Building the Kantorovich potential of three electrons on 6 sites of a triangular lattice

A finite lattice model has three electrons, at most one per site. Along two unit vectors at 60°, the sites are A (0,0), B (1,0), C (2,0), D (0,1), E (1,1), F (0,2):

  A B C
   D E
    F

The Coulomb pair energy 120/r is rounded to w = 120, 69, 60 at squared distances r² = 1, 3, 4. The mean occupations are ρ = A 0.3, B 0.6, C 0.9, D 0.3, E 0.6, F 0.3. A plan is a mixture of configurations (lists of occupied sites) with these means, and V is the least mean repulsion of any plan. No quantum state with these occupations has less.

The pair energies are
    B   C   D   E   F
A 120  60 120  69  60
B     120 120 120  69
C          69 120  60
D             120 120
E                 120

Given any potential u on the sites, call a configuration's repulsion minus its sum of u its net energy. If c is the lowest of the 20 net energies, averaging gives V ≥ c + Σ u_i ρ_i. Start from the Hartree potential Σ_{j≠i} w_ij ρ_j, rounded: u = A 221, B 273, C 201, D 278, E 273, F 221. The lowest are ABF, AEF, with c = 249 − 221 − 273 − 221 = −466, so V ≥ −466 + 724.5 = 258.5.

If every lowest configuration has at most k electrons in a set S, but ρ(S) > k, raising u on S by δ gains δ(ρ(S) − k), until a fuller configuration ties. Each step scans many sets for an S with a large gain. It lists the configurations that are lowest, then one that ties with them soonest and its present net energy.
1. S = BC has ρ = 1.5 but gets at most 1 from ABF, AEF. BCF has 2 there, at 249 − 273 − 201 − 221 = −446, so δ = 20. Now u = (221, 293, 221, 278, 273, 221), c = −486, V ≥ 268.5.
2. S = CE has ρ = 1.5 but gets at most 1 from ABF, BCF. ACE has 2 there, at 249 − 221 − 221 − 273 = −466, so δ = 20. Now u = (221, 293, 241, 278, 293, 221), c = −506, V ≥ 278.5.
3. S = BCE has ρ = 2.1 but gets 2 from ACE, BCF. BCE has 3 there, at 360 − 293 − 241 − 293 = −467, so δ = 39. Now u = (221, 332, 280, 278, 332, 221), c = −584, V ≥ 282.4.
4. S = D has ρ = 0.3 but gets none from ACE, BCE, BCF. BDE has 1 there, at 360 − 332 − 278 − 332 = −582, so δ = 2. Now u = (221, 332, 280, 280, 332, 221), c = −584, V ≥ 283.
5. S = CD has ρ = 1.2 but gets 1 from ACE, BCE, BCF, BDE. BCD has 2 there, at 309 − 332 − 280 − 280 = −583, so δ = 1. Now u = (221, 332, 281, 281, 332, 221), c = −585, V ≥ 283.2.

The lowest configurations can now be mixed into ρ, and such a plan attains the bound:
probability | configuration | repulsion | sum of u
0.3 | ACE | 60 + 69 + 120 = 249 | 834
0.3 | BCF | 120 + 69 + 60 = 249 | 834
0.1 | BCD | 120 + 120 + 69 = 309 | 894
0.1 | BCE | 120 + 120 + 120 = 360 | 945
0.1 | BDE | 120 + 120 + 120 = 360 | 945
0.1 | CDE | 69 + 120 + 120 = 309 | 894
Hence V = 0.3·249 + 0.3·249 + 0.1·309 + 0.1·360 + 0.1·360 + 0.1·309 = 283.2, which is 78.87 below the mean field, Σ_{i<j} w_ij ρ_i ρ_j = 362.07. Relative to that 78.87, the gap was 31% initially, 19% after step 1, 1.0% after step 3 and 0.25% after step 4.